Testing a 2-RDM bound against second-order perturbation theory: 8 electrons in 8 orbitals of ZnO(CO)₅ with its C11–O12 bond stretched to 1.85 Å

ZnO(CO)₅, octahedral at the metal, with its C11–O12 bond stretched from 1.15 to 1.85 Å. Bond lengths in Å: Zn–O2 1.61. We keep 8 electrons in 8 localized RHF/6-31G orbitals, and freeze the other 100. Filled in the mean field: 1 = p(O2) − p(C11), 2 = p(O12), 3 = pz(O12), 4 = pz(O2). Empty: 5 = p(O2) + p(C11), 6 = pz(C11), 7 = σ*(C11–O12), 8 = σ*(Zn–O2).

H = Σ h_pq E_pq + ½ Σ (pq|rs)(E_pq E_rs − δ_qr E_ps), where E_pq = a_p†a_q + b_p†b_q, and a and b annihilate up and down electrons. Our bounds are for this finite model, defined by these rounded integrals, with h_pq = h_qp, (pq|rs) = (qp|rs) = (rs|pq) and all others zero. Repulsion integrals under 6 were replaced by their mean field. All energies are in millihartree.
h11 = −2685, h22 = −3097, h33 = −3059, h44 = −2633, h55 = −2283, h66 = −2118, h77 = −2903, h88 = −1350, h12 = −35, h15 = −209, h17 = 33, h18 = −101, h25 = 139, h28 = 30, h34 = −2, h36 = 216, h46 = 8, h57 = −38, h58 = −102, h68 = −2, h78 = −6
(11|11) = 516, (11|22) = 175, (11|33) = 175, (11|44) = 504, (11|55) = 400, (11|66) = 301, (11|77) = 215, (11|88) = 339, (22|22) = 742, (22|33) = 657, (22|44) = 135, (22|55) = 264, (22|66) = 298, (22|77) = 612, (22|88) = 134, (33|33) = 713, (33|44) = 134, (33|55) = 262, (33|66) = 312, (33|77) = 604, (33|88) = 135, (44|44) = 688, (44|55) = 335, (44|66) = 204, (44|77) = 155, (44|88) = 373, (55|55) = 495, (55|66) = 470, (55|77) = 338, (55|88) = 262, (66|66) = 604, (66|77) = 392, (66|88) = 208, (77|77) = 657, (77|88) = 156, (88|88) = 292
(14|14) = 30, (15|15) = 139, (16|16) = 7, (17|17) = 6, (18|18) = 24, (23|23) = 35, (25|25) = 28, (27|27) = 30, (36|36) = 46, (37|37) = 29, (45|45) = 10, (48|48) = 19, (56|56) = 24, (57|57) = 16, (58|58) = 11, (67|67) = 19
(11|12) = 13, (11|15) = 98, (11|17) = 19, (11|18) = 23, (11|25) = 36, (11|36) = 28, (11|57) = 14, (11|58) = 17, (22|15) = −52, (22|17) = −25, (22|25) = −97, (22|28) = −15, (22|36) = −101, (22|57) = −19, (22|58) = −7, (33|15) = −54, (33|17) = −24, (33|25) = −80, (33|28) = −13, (33|36) = −112, (33|57) = −19, (33|58) = −8, (44|12) = 25, (44|15) = 169, (44|17) = 24, (44|18) = 39, (44|25) = 31, (44|28) = 6, (44|36) = 16, (44|46) = −8, (44|57) = 18, (44|58) = 24, (55|12) = −11, (55|15) = −57, (55|18) = 10, (55|25) = 38, (55|36) = 44, (55|58) = −20, (55|78) = −6, (66|12) = −22, (66|15) = −127, (66|18) = −6, (66|25) = 29, (66|28) = −8, (66|36) = 62, (66|46) = 8, (66|57) = −12, (66|58) = −32, (66|78) = −6, (77|12) = −7, (77|15) = −80, (77|17) = −26, (77|25) = −58, (77|28) = −14, (77|36) = −64, (77|57) = −20, (77|58) = −17, (88|12) = 9, (88|15) = 65, (88|17) = 12, (88|18) = 11, (88|25) = 21, (88|36) = 17, (88|57) = 8, (88|58) = 10
(12|15) = 22, (14|45) = 15, (15|17) = 13, (15|18) = 24, (15|28) = 6, (15|36) = −16, (15|57) = 11, (15|58) = 28, (16|56) = −12, (17|25) = 6, (18|58) = 9, (23|26) = −9, (23|35) = −6, (25|36) = 29

To see why a bound on the energy E of the lowest singlet is loose, we weaken the correlation. Let F = Σ ε_p n_p, where ε is the diagonal of the Fock matrix, and replace H by F + λ(H − F). Does the bound get the energy right to second order in λ, and which conditions make it do so? The variational 2-RDM (two-electron reduced density matrix) lower bound, or bootstrap, is a semidefinite program. Its unknowns are the one- and two-body moments (expectation values), and it minimizes ⟨H⟩ under conditions that the true state meets. The moments that it finds, the minimizer, need not be those of any state. They can be taken real, and averaged over spin rotations. We start with the sum rules ⟨N⟩ = 8, ⟨E_pq N⟩ = 8⟨E_pq⟩ and ⟨S²⟩ = 0, and with ⟨O†O⟩ ≥ 0 for every O that removes two electrons (the P condition), adds two (Q) or moves one (G). At each step we try further conditions, shortlist them by their results, and from that list keep the cheapest that gains at least half as much as the best, as λ → 0 when we aim at weak coupling and otherwise at λ = 1.

For orbital 1, say, α1 = a1†a1, β1 = b1†b1, α1′ = 1 − α1, n1 = E11, m1 = 2 − n1, S1 is its spin, and z1, s1 and d1 project on zero, single and double occupation. A configuration lists the number of electrons in each orbital. The upper bound comes from a trial state, here the lowest singlet eigenvector, at −13345.069. Its main configurations, with their weights rounded down, are 22220000 91.5%, 02222000 3.8%, 12221000 0.79%, 20220020 0.59%, 22020020 0.53%, 22120100 0.44%. Numbers are computed in floating point unless they are called proved. Proved bounds are rounded outwards. Unproved energies and gains can be off by 1 in their last digit, as we round them so that they add up. Working uses the printed numbers, an expectation value given without working uses the unrounded moments, and a 0 may be a small number rounded.

The ε_p = h_pp + Σ_i [2(pp|ii) − (pi|pi)], summed over filled i, are −491, −456, −449, −429, 62, 59, 204 and 569. The mean-field determinant has ⟨H⟩ = −13299.
Second-order perturbation theory lowers the energy by λ² times the sum over excitations of a squared matrix element divided by the rise in F. That is 139²/1106 ≈ 17.47 for 11→55, 4·29²/1026 ≈ 3.28 for 23→56, 46²/1016 ≈ 2.08 for 33→66, 4·16²/1061 ≈ 0.97 for 13→56, 28²/1036 ≈ 0.76 for 22→55, 2·24²/1613 ≈ 0.71 for 11→58, 30²/1320 ≈ 0.68 for 22→77, 29²/1306 ≈ 0.64 for 33→77 and 1.12 for the rest, which add up to 27.71.

At λ = 1, ½ and ¼, the lowest singlet's energy less the determinant's, divided by λ², is −46.069, −32.939 and −29.747. The gaps that P, Q and G leave, divided by λ², are 10.569, 2.936 and 1.812. Their limit as λ → 0 comes from another semidefinite program, for the first- and second-order changes in the moments, and is 1.110. It isn't zero, so P, Q and G get even the second-order energy wrong.

Step 1. We aim at weak coupling, and look at λ = ¼, with the lowest eigenvector there as the trial state. We show a few of the moments, rounded, in units of 10⁻⁵. We mostly pick ones that differ a lot from the trial state's, or that a test below depends on.
moment | meaning | trial state | minimizer
m1m2 | holes in orbital 1 times holes in p(O12) | 1 | 66
m1n6 | holes in orbital 1 times electrons in pz(C11) | 7 | 77
m2n7 | holes in p(O12) times electrons in σ*(C11–O12) | 20 | 72
m3n7 | holes in pz(O12) times electrons in σ*(C11–O12) | 18 | 62
n6n7 | electrons in pz(C11) times electrons in σ*(C11–O12) | 0 | 59
E76² | a pair from pz(C11) to σ*(C11–O12) | 15 | 16
E62E53 | electrons from p(O12) to pz(C11) and from pz(O12) to orbital 5 | 1419 | 2054
Against the trial state, the minimizer changes the terms of H that move no electrons by +0.115. Among the others, it saves most on moving two electrons from p(O12) and pz(O12) to orbital 5 and pz(C11) (−0.071), then a pair from p(O12) to σ*(C11–O12) (−0.064).
With K = n5 + n6 + n7 + n8 electrons excited, ⟨K(K − 1)⟩/⟨K⟩ would be 1 for double excitations alone. It is 1.00 in the trial state and 1.79 in the minimizer, whose excitations come in larger bunches.

To leading order, a double excitation's probability is the square of its amplitude, the moment that moves two electrons from given filled to given empty spin orbitals. So the sum of those squares, divided by half the number of excited electrons, should be at most 1 to that order. It is 0.987 in the trial state and 1.053 in the minimizer, which gets more amplitude than it pays for in excited electrons.

To find the numbered tests, we scan thousands of simple inequalities at the minimizer, and pick a few that it breaks, favouring short ones with a large estimated gain.

(1) An orbital that is empty or doubly occupied acts as a spin ½ (Anderson's pseudospin), which adding a pair flips. W = ¼[(n6 − 1)(n7 − 1) + (E67² + E76²)] is a product of the pseudospins of pz(C11) and σ*(C11–O12). It is ¼ or −¾ if neither is singly occupied, and otherwise 0. So W ≤ ¼(1 − s6).
⟨¼(1 − s6) − W⟩ = ⟨¼ n7 + ½ d6 − ¼ n6n7 − ½ E76²⟩ = ¼(40) + ½(15) − ¼(59) − ½(16) = −5.25, which is impossible. The trial state gives 4.3.

(2) X = α2′ + β3′ − α7 takes integer values, so X(X − 1) ≥ 0.
⟨½X(X − 1)⟩ = ⟨α7 + α2′β3′ − α2′α7 − β3′α7⟩ = 20 + 6 − 18 − 16 = −8, which is impossible. The trial state gives 6.5. Mixing in 8/14.5 ≈ 55% of the trial state would repair it, so alone it can close at most that much of the gap.

Erdahl's T1 condition is ⟨O†O + OO†⟩ ≥ 0 for any sum O of products of three annihilators. The three-body terms cancel. T2 is like T1, but for products of a creator followed by two annihilators. T2′ extends T2 by letting each of its two squares add its own single annihilators, on any of the same orbitals, to O. Braces limit O to some orbitals. Three sets in braces give the orbitals for each of O's three factors. Doublet or quartet limits O to that spin.
A condition's cost is its number of Lagrange multipliers: one for an equation or inequality, and r(r + 1)/2 for each spin block with r rows, which makes 6304 for P, Q and G.
Several candidates are chosen in advance, with each factor on all the filled or all the empty orbitals. They include two blocks of T2′ that we already expect, together, to get the second order right. To search for good orbitals for another condition, we estimate the gains of many choices at the λ that we look at, solve with up to three of the most promising, and list the best at that λ. Other candidates may just take the orbitals of a numbered test. In all we solve with 17 conditions, and list 13.
condition | cost | gap/λ² at 1 | at ½ | at ¼ | as λ → 0
(2) alone | 1 | 10.555 | 2.623 | 1.612 | 1.110
(1) for every choice of orbitals | 56 | 10.569 | 2.796 | 1.694 | 1.110
quartet T1 | 1596 | 8.685 | 1.308 | 0.961 | 0.994
T2 on {1,2,3,4}†{5,6,7,8}{5,6,7,8} | 2380 | 10.569 | 2.936 | 1.812 | 1.110
T1 on {2,3,5,6,7,8} | 2695 | 8.828 | 1.140 | 0.889 | 0.884
T2′ on {2,3,6,7} | 2928 | 10.249 | 2.254 | 1.312 | 0.886
T2′ on {1,2,3,4}†{5,6,7,8}{5,6,7,8} | 3540 | 10.561 | 2.418 | 1.014 | 0.129
T2′ on {5,6,7,8}†{1,2,3,4}{1,2,3,4} | 3540 | 10.498 | 2.171 | 0.871 | 0.042
doublet T2 on {1,5,6,7}†{2,5,6,7}{1,2,5,6,7} | 4656 | 10.370 | 2.032 | 1.047 | 0.777
T2′ on {1,3,5,6,7}†{1,2}{1,2,5,7,8} | 5095 | 9.718 | 1.865 | 1.019 | 0.677
T2′ on {1,2,3,4}†{5,6,7,8}{5,6,7,8} plus T2′ on {5,6,7,8}†{1,2,3,4}{1,2,3,4} | 7080 | 10.496 | 2.124 | 0.832 | 0.000
T2 on {5,6,7,8}†{1,2,3,4}{5,6,7,8} | 10336 | 10.388 | 2.410 | 1.287 | 0.698
T2 on {1,2,3,4}†{1,2,3,4}{5,6,7,8} | 10336 | 10.229 | 2.159 | 1.166 | 0.770
The cheapest that gets the second order right, to these digits, is T2′ on {1,2,3,4}†{5,6,7,8}{5,6,7,8} plus T2′ on {5,6,7,8}†{1,2,3,4}{1,2,3,4}. We keep T2′ on {5,6,7,8}†{1,2,3,4}{1,2,3,4}.

Step 2. We aim at weak coupling, and look at λ = ¼, with the lowest eigenvector there as the trial state. The unit is now 10⁻⁶.
moment | meaning | trial state | minimizer
m1n6 | holes in orbital 1 times electrons in pz(C11) | 72 | 625
m2n7 | holes in p(O12) times electrons in σ*(C11–O12) | 201 | 530
m3n7 | holes in pz(O12) times electrons in σ*(C11–O12) | 182 | 545
n6n7 | electrons in pz(C11) times electrons in σ*(C11–O12) | 0 | 418
E52E63 | electrons from p(O12) to orbital 5 and from pz(O12) to pz(C11) | −27807 | −29805
⟨K(K − 1)⟩/⟨K⟩ is 1.48, against 1.00 in the trial state.

The ratio of squared amplitudes to excited pairs is now 0.991.

(3) This tests the amplitude for moving a pair from pz(C11) to σ*(C11–O12) with the T2 operators u = b6†a2b7 and v = a7†a2a6, writing (u,v) for ⟨u†v + vu†⟩.
(u,u) = ⟨α2β6′β7 + α2′β6β7′⟩ = ⟨β7 + α2′β6 − α2′β7 − β6β7⟩ = 154 + 58 − 134 − 105 = −27, which is already impossible
(v,v) = ⟨α2α6α7′ + α2′α6′α7⟩ = ⟨α6 − α2′α6 + α2′α7 − α6α7⟩ = 288 − 60 + 130 − 105 = 253
(u,v) = ⟨a7†b7†b6a6⟩ = 81
For O = 3u − v, (O,O) = 9(−27) + 253 − 6(81) = −476, which is impossible. The trial state gives 804.

(4) X = α2′ + β3′ − β7 takes integer values, so X(X − 1) ≥ 0.
⟨½X(X − 1)⟩ = ⟨β7 + α2′β3′ − α2′β7 − β3′β7⟩ = 154 + 59 − 134 − 136 = −57, which is impossible. The trial state gives 65.

We can ask that a few orbitals have a positive reduced density matrix, with only the electron numbers and spins that the other orbitals can complete. Its higher moments are new unknowns, shared with any other condition on those orbitals.
We solve with 13 conditions, and list 9.
condition | cost | gap/λ² at 1 | at ½ | at ¼ | as λ → 0
T2 on {6,7}†{2}{6,7} | 46 | 10.498 | 2.072 | 0.802 | 0.042
(4) for every choice of orbitals | 168 | 10.423 | 1.745 | 0.705 | 0.042
density matrix of {2,3,6,7} | 945 | 8.371 | 1.265 | 0.472 | 0.038
T1 on {1,2,3,4}{1,2,3,4}{5,6,7,8} | 2380 | 9.303 | 1.357 | 0.588 | 0.042
T2′ on {1,2,3,4}†{5,6,7,8}{5,6,7,8} | 3540 | 10.496 | 2.124 | 0.832 | 0.000
quartet T2 on {1,2,3,5,6,7} | 4095 | 8.638 | 0.948 | 0.300 | 0.016
T2′ on {1,2,3,5,6,7}†{2,3,7}{5,6,7} | 7731 | 8.433 | 1.120 | 0.369 | 0.033
T2 on {1,2,3,5,6,7}†{5,6,7}{2,3,5,6} | 8745 | 9.639 | 1.127 | 0.378 | 0.035
T2 on {1,2,3,4}†{1,2,3,4}{5,6,7,8} | 10336 | 10.183 | 1.867 | 0.705 | 0.023
The cheapest that gets the second order right, to these digits, is T2′ on {1,2,3,4}†{5,6,7,8}{5,6,7,8}. We keep T2′ on {1,2,3,4}†{5,6,7,8}{5,6,7,8}.

Step 3. We aim at full strength, and look at λ = 1. The unit is now 10⁻⁴.
moment | meaning | trial state | minimizer
m2 | holes in p(O12) | 226 | 603
m3 | holes in pz(O12) | 284 | 688
m2n7 | holes in p(O12) times electrons in σ*(C11–O12) | 285 | 778
n6n7 | electrons in pz(C11) times electrons in σ*(C11–O12) | 8 | 461
E63 | an electron from pz(O12) to pz(C11) | 758 | 892
Against the trial state, the minimizer changes the terms of H that move no electrons by +22.27. Among the others, it saves most on moving an electron from pz(O12) to pz(C11) (−8.80), then two electrons from p(O12) and pz(O12) to orbital 5 and pz(C11) (−7.40), then an electron from p(O12) to orbital 5 (−5.14).
⟨K(K − 1)⟩/⟨K⟩ is 1.63, against 0.95 in the trial state.

(5) This tests the amplitude for moving a pair from pz(O12) to σ*(C11–O12) with the T2 operators u = a7†a3a6, v = b3†a6b7 and w = b7†b3a6.
(u,u) = ⟨α3α6α7′ + α3′α6′α7⟩ = ⟨α6 − α3′α6 + α3′α7 − α6α7⟩ = 264 − 264 + 164 − 106 = 58
(v,v) = ⟨β3′α6β7 + β3α6′β7′⟩ = ⟨1 − β3′ − α6 − β7 + β3′α6 + β3′β7 + α6β7⟩ = 10000 − 344 − 264 − 314 + 77 + 164 + 125 = 9444
(w,w) = ⟨β3α6β7′ + β3′α6′β7⟩ = ⟨α6 − β3′α6 + β3′β7 − α6β7⟩ = 264 − 77 + 164 − 125 = 226
(u,v) = ⟨−a7†b7†b3a3⟩ = 893
(u,w) = ⟨a3†b7†b3a7⟩ = −24
(v,w) = 0
For O = 11u − v + w, (O,O) = 121(58) + 9444 + 226 − 22(893) + 22(−24) − 2(0) = −3486, which is impossible. The trial state gives 568.

(6) X = m2 + m3 − n7, or 4 less the electrons in p(O12), pz(O12) and σ*(C11–O12), takes integer values, so X² ≥ X.
⟨X⟩ = ⟨m2 + m3 − n7⟩ = 603 + 688 − 628 = 663
⟨X²⟩ = ⟨m2 + m3 + n7 + 2 z2 + 2 z3 + 2 d7 + 2 m2m3 − 2 m2n7 − 2 m3n7⟩ = 603 + 688 + 628 + 2(141) + 2(150) + 2(252) + 2(227) − 2(778) − 2(706) = 491
⟨½X(X − 1)⟩ = ½(491) − ½(663) = −86, which is impossible. The trial state gives 134. So alone it can close at most 86/220 ≈ 39% of the gap.

We solve with 9 conditions, and list 8.
condition | cost | gap/λ² at 1 | at ½ | at ¼ | as λ → 0
(6) alone | 1 | 10.159 | 2.005 | 0.819 | 0.000
density matrix of {3,6,7} | 105 | 10.249 | 1.838 | 0.656 | 0.000
density matrix of {2,3,5,7} | 945 | 6.861 | 0.841 | 0.292 | 0.000
T1 on {1,2,3,4}{1,2,3,4}{5,6,7,8} | 2380 | 9.303 | 1.339 | 0.554 | 0.000
quartet T2 on {1,2,3,5,7,8}†{1,3,5,6,7,8}{2,3,5,6,7,8} | 8001 | 8.130 | 1.088 | 0.389 | 0.000
T2 on {1,2,3,4}†{1,2,3,4}{5,6,7,8} | 10336 | 10.176 | 1.774 | 0.668 | 0.000
T2 on {5,6,7,8}†{1,2,3,4}{5,6,7,8} | 10336 | 10.367 | 1.818 | 0.665 | 0.000
T2′ on {1,2,3,5,6,7}†{1,3,6,7}{1,3,5,6,7} | 14076 | 8.206 | 1.089 | 0.385 | 0.000
We keep the density matrix of {2,3,5,7}.

Step 4. We aim at full strength, and look at λ = 1.
moment | meaning | trial state | minimizer
n6 | electrons in pz(C11) | 172 | 465
m3n6 | holes in pz(O12) times electrons in pz(C11) | 231 | 599
S3·S6 | spin correlation of pz(O12) and pz(C11) | −84 | −239
E63 | an electron from pz(O12) to pz(C11) | 758 | 707
E51m4 | an electron from orbital 1 to orbital 5, times holes in pz(O2) | 0 | 84
Against the trial state, the minimizer changes the terms of H that move no electrons by +21.68. Among the others, it saves most on moving an electron from pz(O12) to pz(C11) (−8.41), then two electrons from p(O12) and pz(O12) to orbital 5 and pz(C11) (−6.19), then an electron from orbital 1 to orbital 5 (−6.07).
⟨K(K − 1)⟩/⟨K⟩ is 1.49, against 0.95 in the trial state.

(7) X = α3′ + α4′ − α6 takes integer values, so X(X − 1) ≥ 0.
⟨½X(X − 1)⟩ = ⟨α6 + α3′α4′ − α3′α6 − α4′α6⟩ = 232 + 3 − 229 − 19 = −13, which is impossible. The trial state gives 0.2.

(8) This tests the amplitude for moving an electron from orbital 1 to orbital 5 with the T1 operators u = a1b4a8, v = b4a5a8 and w = a1a4b8.
(u,u) = ⟨α1β4α8 + α1′β4′α8′⟩ = ⟨α8 + α1′β4′ − α1′α8 − β4′α8⟩ = 35 + 9 − 32 − 12 = 0
(v,v) = ⟨β4α5α8 + β4′α5′α8′⟩ = ⟨β4′ − β4′α5 − β4′α8 + α5α8⟩ = 84 − 28 − 12 + 10 = 54
(w,w) = ⟨α1α4β8 + α1′α4′β8′⟩ = ⟨β8 + α1′α4′ − α1′β8 − α4′β8⟩ = 35 + 9 − 32 − 12 = 0
(u,v) = ⟨a5†a1β4′ − a5†a1α8⟩ = 20 − (−1) = 21
(u,w) = ⟨−a4†b8†b4a8⟩ = −1
(v,w) = 0
For O = 5u − 2v + w, (O,O) = 25(0) + 4(54) + 0 − 20(21) + 10(−1) − 4(0) = −214, which is impossible. The trial state gives 18.8.

condition | cost | gap/λ² at 1 | at ½ | at ¼ | as λ → 0
(8) with any coefficients | 6 | 6.699 | 0.776 | 0.270 | 0.000
density matrix of {3,4,6} | 105 | 6.828 | 0.839 | 0.288 | 0.000
T1 on {1,2,3,4}{5,6,7,8}{5,6,7,8} | 2380 | 6.546 | 0.805 | 0.265 | 0.000
T2 on {1,2,3,4}†{1,2,3,4}{5,6,7,8} | 10336 | 6.734 | 0.819 | 0.280 | 0.000
T2 on {5,6,7,8}†{1,2,3,4}{5,6,7,8} | 10336 | 6.824 | 0.796 | 0.251 | 0.000
doublet T1 | 14196 | 5.102 | 0.264 | 0.106 | 0.000
all of T1 | 15792 | 4.854 | 0.245 | 0.100 | 0.000
We keep doublet T1.

At λ = 1 the gap is now 5.102, and the error in the second-order energy has gone from 1.110 to 0.000. Leaving out each addition in turn would lose 0.026, 0.000, 1.526 and 1.759 at λ = 1. For comparison, P, Q and G would leave 6.312 with all of T1 at a cost of 15792, or 1.624 with all of T2′ at a cost of 164856.

For the conditions that we kept, the Lagrange multipliers write H as a constant plus terms with nonnegative expectation values (a sum-of-squares certificate, too long to print). Rounding them and the trial state, checking in exact arithmetic and rounding the result outwards proves −13350.172 ≤ E ≤ −13345.069.
Evaluating the certificate in the trial state shows where the remaining gap is, rounded so as to add up: 0.314 in P, 0.404 in Q, 2.582 in G, 0.042 in T2′ on {5,6,7,8}†{1,2,3,4}{1,2,3,4}, 1.119 in the density matrix of {2,3,5,7} and 0.641 in doublet T1. The other condition has under 0.001.